16 + 5 + 1 unequal charges on the sphere S² with the Riesz repulsion 1/r²

22 classical particles lie on the unit sphere in ℝ³: 16 of kind A with charge q = 1, 5 of kind B with charge q = 3 and 1 of kind C with charge q = 6. A pair at chord distance r has the energy qq′ times 1/r². Enclose the lowest total energy E₀.

Bounds are rounded outwards (lower ones down, upper ones up). Unless stated otherwise, gaps come from the printed bounds.

With t = x·y = 1 − r²/2, two unit charges have f(t) = 1/(2 − 2t). The zonal polynomials of S² are P₁ = t, P₂ = (3t² − 1)/2, P₃ = (5t³ − 3t)/2, P₄ = (35t⁴ − 30t² + 3)/8, … By the addition theorem, Σ_ij z_i z_j P_k(t_ij) ≥ 0 for any weights z.

First take z = q. Then any h = Σ c_k P_k ≤ f with c₁, c₂, … ≥ 0 gives E₀ ≥ [1369c₀ − 97h(1)]/2, as Σq = 37 and Σq² = 97. That is the Delsarte–Yudin problem for M = 1369/97 ≈ 14.113 equal particles. If their low multipoles vanished, a particle's partners would have Σ t^j = M⟨t^j⟩ − 1, with the uniform average ⟨t^j⟩, that is −1, 3.7045, −1, 1.8227, −1, 1.0162, … The best h of degree m touches f at the nodes t of their Gauss or Radau rule, with weights w, and proves 48.5 Σ w f. The table uses the unrounded t and w.
m | t (w) | f(t) | lower bound
1 | −0.076 (13.11) | 0.4646 | 295
2 | −1 (3.21), 0.223 (9.9) | 0.2500, 0.6437 | 348.0
3 | −0.625 (6.27), 0.428 (6.84) | 0.3076, 0.8735 | 383.3
4 | −1 (1.31), −0.398 (6.24), 0.502 (5.56) | 0.2500, 0.3576, 1.005 | 395.2
5 | −0.854 (2.65), −0.261 (5.41), 0.528 (5.06) | 0.2697, 0.3966, 1.058 | 398.3

A single h touches f at the same t for all pairs, whatever their charges. Instead give pairs of the kinds a and b their own h_ab = c_ab + Σ G_k[a, b] P_k ≤ f. If the matrices G_k are positive semidefinite, each multipole term T_k = ½ Σ_ij q_i q_j G_k[a_i, a_j] P_k(t_ij) is nonnegative, and E is a constant plus Σ_pairs qq′(f − h_ab) + Σ T_k. A certificate of degree 3, checked in interval arithmetic, is
h_AA = 0.7496 + 1.046 P₁ + 0.752 P₂ + 0.443 P₃
h_AB = 0.7379 + 0.919 P₁ + 0.599 P₂ + 0.282 P₃
h_AC = 0.7054 + 0.786 P₁ + 0.447 P₂ + 0.168 P₃
h_BB = 0.7123 + 0.808 P₁ + 0.478 P₂ + 0.18 P₃
h_BC = 0.6733 + 0.691 P₁ + 0.356 P₂ + 0.107 P₃
The lone C has no pair of its own, and G_k[C, C] = 0.591, 0.266, 0.064. The G_k pass an exact positivity test, with determinants 3.1×10⁻⁸, 1.9×10⁻⁷, 6.1×10⁻⁸. The constant is qq′c_ab for each pair, less ½q² Σ_k G_k[a, a] for each particle:
E₀ ≥ 120 × 0.7496 + 240 × 0.7379 + 96 × 0.7054 + 90 × 0.7123 + 90 × 0.6733 − 8 × 2.241 − 22.5 × 1.466 − 18 × 0.921 = 391.9794.

Semidefinite programs give the best certificates. The middle columns are the dual optimum's nearest shell with at least 0.05 partners, as t (partners), and are uncertified.
degree | A around A | A around B | A around C | B around B | B around C | lower bound | seconds
1 | 0.012 (15) | −0.044 (16) | −0.128 (16) | −0.103 (4) | −0.191 (5) | 296 | 0.1
2 | 0.343 (10.49) | 0.266 (12.25) | 0.15 (14.87) | 0.18 (3.33) | 0.05 (2.72) | 351.7 | 0.1
3 | 0.576 (8.13) | 0.479 (7.08) | 0.33 (10.75) | 0.365 (2.98) | 0.19 (1.86) | 392.1 | 0.2
5 | 0.741 (4.69) | 0.611 (4.48) | 0.417 (11.15) | 0.446 (2.8) | 0.193 (0.26) | 419.96 | 0.3
8 | 0.774 (2.69) | 0.649 (5.87) | 0.519 (7.79) | 0.461 (1.02) | −0.225 (4.16) | 426.383 | 0.6
13 | 0.771 (2.56) | 0.654 (6.07) | 0.523 (7.67) | 0.479 (0.6) | −0.203 (4.14) | 426.602 | 0.98
22 | 0.772 (2.56) | 0.653 (6.06) | 0.523 (7.66) | 0.479 (0.62) | −0.203 (4.1) | 426.606 | 1.9

The best of 800 numerical descents (point group C1) has its nearest pairs in these ranges (up to four in a row).
pairs | t (partners) | energy of all such pairs
A around A | 0.81 to 0.71 (2.75), 0.36 to 0.1 (3.63), −0.04 to −0.2 (3), −0.26 to −0.48 (2.25) | 93.1271
A around B | 0.69 to 0.59 (6), 0.25 to −0.08 (3.2), −0.29 to −0.3 (0.6), −0.37 to −0.41 (0.4) | 188.1557
A around C | 0.55 to 0.49 (6), 0.06 to 0.01 (2), −0.08 (1), −0.2 (1) | 60.5116
B around B | 0.51 (0.4), 0.04 to −0.1 (2.8), −0.91 (0.4), −0.98 (0.4) | 43.9002
B around C | 0.37 (1), −0.19 to −0.21 (3), −0.9 (1) | 41.5895
So 426.606 ≤ E₀ ≤ 427.285. Relative to the upper bound, the gap is 6.8% with a single h of degree 5, and with matrices 31% at degree 1, 18% at 2, 8.2% at 3, 1.7% at 5, 0.21% at 8, 0.16% at 13 and 0.16% at 22.

From unrounded values, the last gap comes from f − h on BC pairs (21%), f − h on AA pairs (15%), f − h on AB pairs (14%), T₁ (8%) and other terms, each no larger (42% in all). In the degree-22 certificate, the top eigenvectors of G₁, G₂, …, times the charges, weight a C 3.9, 2.88, 1.84, 0.83, −0.08, −0.86, −1.41, −1.54 times as much as an A, against the charge ratio 6.